The magnetization curve of a spin-(½, 1, ½, ½, ½) Heisenberg branched chain with five sites and two pendant spins per cell

Each cell n ∈ ℤ has spins aₙ, bₙ, cₙ, dₙ and fₙ of lengths ½, 1, ½, ½ and ½ (ħ = 1), and

H = H₀ − h Sᶻ_total, with H₀ = Σₙ [0.5 (aₙ·bₙ + bₙ·dₙ + cₙ·fₙ + fₙ·cₙ₊₁) + bₙ·cₙ].

Bound M, the ground state's Sᶻ per cell, for h ≥ 0.

Bounds on energies, M and h are rounded outwards (lower ones down, upper ones up). Widths come from the printed bounds.

Let e(h) be the ground-state energy per cell. At h = 2, the translates of

K = 0.5 a₂·b₂ + 0.5 b₁·d₁ + 0.5 b₁·c₁ + 0.5 b₂·c₂ + 0.5 c₁·f₁ + 0.5 f₁·c₂ − 2 aᶻ₂ − bᶻ₁ − bᶻ₂ − cᶻ₁ − cᶻ₂ − 2 dᶻ₁ − 2 fᶻ₁

add up to H. The lowest sectors of K begin at −4.188 for total Sᶻ = 3/2 (47 states), −4.85064 for 5/2 (23), −4.829 for 7/2 (7) and −4.75 for 9/2 (1). So e(2) ≥ −4.8507.

Below, L ≤ e comes in the same way from clusters of up to nine spins, with the best added operator that cancels between translates. These are separate certificates, which are not printed, and L(2) = −4.8484 improves on the bound from K. A matrix-product state with ⟨H₀⟩ ≤ ε and magnetization m (both rounded safely) gives e ≤ U = ε − hm, rounded up. Reversing all spins shows that M ≥ 0 for h > 0. A ground state at h is a trial state at h′, so (h′ − h)M ≤ U(h) − L(h′), and the best h′ on each side gives the last column. A cluster certificate proves M = 3 for h > 2.152.

h | ε | m | U | L | proved M
0 | −1.9337 | 0 | −1.9337 | −1.96 | within ±0.26
0.2 | −1.8892 | 0.3829 | −1.9657 | −1.985 | 0.02 to 0.81
0.4 | −1.7231 | 1 | −2.1231 | −2.126 | 0.69 to 1.01
0.6 | −1.7231 | 1 | −2.3231 | −2.3255 | 0.985 to 1.013
0.8 | −1.7231 | 1 | −2.5231 | −2.5256 | 0.99 to 1.63
1 | −0.8475 | 2 | −2.8475 | −2.8489 | 1.60 to 2.01
1.2 | −0.84758 | 2 | −3.24758 | −3.24846 | 1.9934 to 2.0011
1.4 | −0.84758 | 2 | −3.64758 | −3.6484 | 1.9967 to 2.0014
1.6 | −0.84758 | 2 | −4.04758 | −4.04836 | 1.9978 to 2.0021
1.8 | −0.84758 | 2 | −4.44758 | −4.44834 | 1.9985 to 2.0041
2 | −0.84758 | 2 | −4.84758 | −4.8484 | 1.99 to 2.52
2.2 | 1.25 | 3 | −5.35 | −5.35 | 3

The trial energy −1.7231 − h exceeds L(0.4) by at most 0.0029 and L(0.8) by at most 0.0025, so 1 − 0.0029/(h − 0.4) ≤ M ≤ 1 + 0.0025/(0.8 − h) in between. For 0.5 ≤ h ≤ 0.7, this keeps M within 0.971 to 1.025, where 1 is 1/3 of saturation. The trial state at h = 0.4 has, averaged over n, ⟨aᶻₙ⟩ = 0.272, ⟨bᶻₙ⟩ = 0.033, ⟨cᶻₙ⟩ = −0.030, ⟨dᶻₙ⟩ = 0.272, ⟨fᶻₙ⟩ = 0.453, ⟨aₙ·bₙ⟩ = −0.654, ⟨bₙ·dₙ⟩ = −0.654, ⟨bₙ·cₙ⟩ = −0.940, ⟨cₙ·fₙ⟩ = −0.130 and ⟨fₙ·cₙ₊₁⟩ = −0.130.

The trial energy −0.84758 − 2h exceeds L(1) by at most 0.00132 and L(2) by at most 0.00082, so 2 − 0.00132/(h − 1) ≤ M ≤ 2 + 0.00082/(2 − h) in between. For 1.25 ≤ h ≤ 1.75, this keeps M within 1.9947 to 2.0033, where 2 is 2/3 of saturation. The trial state at h = 1.2 has, averaged over n, ⟨aᶻₙ⟩ = 0.483, ⟨bᶻₙ⟩ = 0.655, ⟨cᶻₙ⟩ = −0.100, ⟨dᶻₙ⟩ = 0.483, ⟨fᶻₙ⟩ = 0.479, ⟨aₙ·bₙ⟩ = 0.202, ⟨bₙ·dₙ⟩ = 0.202, ⟨bₙ·cₙ⟩ = −0.915, ⟨cₙ·fₙ⟩ = −0.135 and ⟨fₙ·cₙ₊₁⟩ = −0.135.

At h = 1.6, the rows 1 and 2 give (−2.8489 + 4.04758)/0.6 ≤ M ≤ (−4.04758 + 4.8484)/0.4. That interval depends on the cluster (a run of sites in the order a₁, b₁, c₁, d₁, f₁, a₂, …) as follows.

best of up to three clusters of each length, by the sum of both L | L(1) | L(2) | M(1.6) | width, as a part of saturation | time
f₁…f₂ | −2.864 | −4.894 | 1.97 to 2.12 | 5.0% | 0.1 s
c₁…d₂ | −2.882 | −4.8528 | 1.942 to 2.014 | 2.4% | 0.3 s
c₁…f₂ | −2.8495 | −4.8517 | 1.996 to 2.011 | 0.50% | 0.9 s
first table (up to 9 spins) | −2.8489 | −4.8484 | 1.9978 to 2.0021 | 0.14% | 8 s

The rounded table can't prove an exactly flat plateau, but it limits how wide one can be. A state of magnetization M has ⟨H₀⟩ ≥ L + hM for every row of the first table. To be a ground state it must lie at or below every trial energy, which is possible only between the fields listed here for chosen values of M.

M | ⟨H₀⟩ ≥ | lowest h | highest h
0 | −1.96 | 0 | (−1.8892 + 1.96)/0.3829 ≤ 0.19
1 | −1.7255 | (−1.7255 + 1.8892)/(1 − 0.3829) ≥ 0.26 | (−0.84758 + 1.7255)/(2 − 1) ≤ 0.88
2 | −0.84834 | (−0.84834 + 1.7231)/(2 − 1) ≥ 0.87 | (1.25 + 0.84834)/(3 − 2) ≤ 2.10